A one-dimensional cluster ABC with contact forces

The real line holds one particle A of mass 1, one particle B of mass 4 and one particle C of mass 5. H = Σpᵢ²/2mᵢ + Σgᵢⱼδ(xᵢ − xⱼ) over three pairs (ħ = 1), where g(AB) = −1, g(AC) = −3 and g(BC) = −3. Is ABC stable, and where is the bottom E of its spectrum?

Decimal bounds, including those on the margin of stability, are rounded outwards (lower ones down, upper ones up). Percentages come from the printed bounds.

A pair of reduced mass μ has the cusp exp(−κ|x|), with κ = −μg: κ(AB) = 1 × 4/5 = 4/5, κ(AC) = 3 × 5/6 = 5/2 and κ(BC) = 3 × 20/9 = 20/3. So AB is bound at −½ × 4/5 × 1 = −2/5, AC is bound at −½ × 5/2 × 3 = −15/4 and BC is bound at −½ × 20/3 × 3 = −10.

Hall–Post: the internal kinetic energy is the sum of the pairs' relative ones with weights (mᵢ + mⱼ)/10, and each weight divides that pair's energy. That gives E ≥ −(2/5)/(1/2) − (15/4)/(3/5) − 10/(9/10) = −3269/180 ≥ −18.1612.

Barta: E is at least the least Hψ/ψ of any positive ψ. The product ψ of the three cusps cancels every δ, and decays in each gap at the rate a = Σκ of the pairs spanning it. With vᵢ = −∂ᵢ ln ψ/mᵢ, the three orderings up to reflection have
ordering | a | v | Hψ/ψ = −Σ½mv² | probability
ABC | 33/10, 55/6 | −33/10, −22/15, 11/6 | −1089/200 − 968/225 − 605/72 = −363/20 | 112/299
ACB | 33/10, 112/15 | −33/10, −5/6, 28/15 | −1089/200 − 125/72 − 1568/225 = −283/20 | 275/598
BAC | 112/15, 55/6 | −28/15, −17/10, 11/6 | −1568/225 − 289/200 − 605/72 = −1009/60 | 99/598
The least value, in ABC, proves E ≥ −363/20 = −18.1500. The probabilities go as 1/Πa, and averaging gives E ≤ −96217/5980 ≤ −16.0897.

The v need not be a gradient. Squaring ∂ᵢ + mᵢvᵢ proves E ≥ −max Σ½mv² whenever the separation speeds of two neighbours, before and after their exchange, add up to at least −2g: 2 for AB, 6 for AC and 6 for BC. The optimum rounds to this, with v reversed and negated in mirror images.
ordering | v | Σ½mv²
ABC | −3.12, −1.38, 1.73 | 16.15825
ACB | −3.5, −0.89, 2 | 16.10525
BAC | −1.85, −1.59, 1.8 | 16.20905
In ACB, for instance, AC has 2.61 + 3.39 = 6 with CAB and CB has 2.89 + 3.11 = 6 with ABC. Hence E ≥ −16.20905.

For an upper bound, let the rate in a gap depend freely on the two groups that it separates: a = 3.3 for A–BC, 7.7 for B–AC and 9 for C–AB.
ordering | probability | v | Σ½mv² | contacts Σga
ABC | 0.3850 | −3.3, −1.425, 1.8 | 17.61 | −3.3 − 27 = −30.3
ACB | 0.4500 | −3.3, −0.88, 1.925 | 14.79 | −9.9 − 23.1 = −33
BAC | 0.1650 | −1.925, −1.3, 1.8 | 16.36 | −7.7 − 27 = −34.7
The unrounded entries give E ≤ −16.1073, and sums of 3, 8 and 24 such functions give −16.1145, −16.1222 and −16.1241 (0.66 s).

Against E ≤ −16.1241, relative gaps are 13% for Hall–Post, 13% for Barta and 0.12% for the unrounded v, whose bound is −16.1439 (9 ms). Uncertified, the optimum's multipliers (and the trial state) give probability 0.432 (0.442) to ACB, 0.399 (0.391) to ABC and 0.169 (0.167) to BAC, while ⟨δ⟩ is 2.49 (2.53) for AB, 3.03 (3.01) for AC and 6.90 (6.89) for BC.

Thresholds are −10 for A + BC, −15/4 for B + AC and −2/5 for C + AB. So ABC is stable, by at least 6.1241 and at most 6.1439, against A + BC.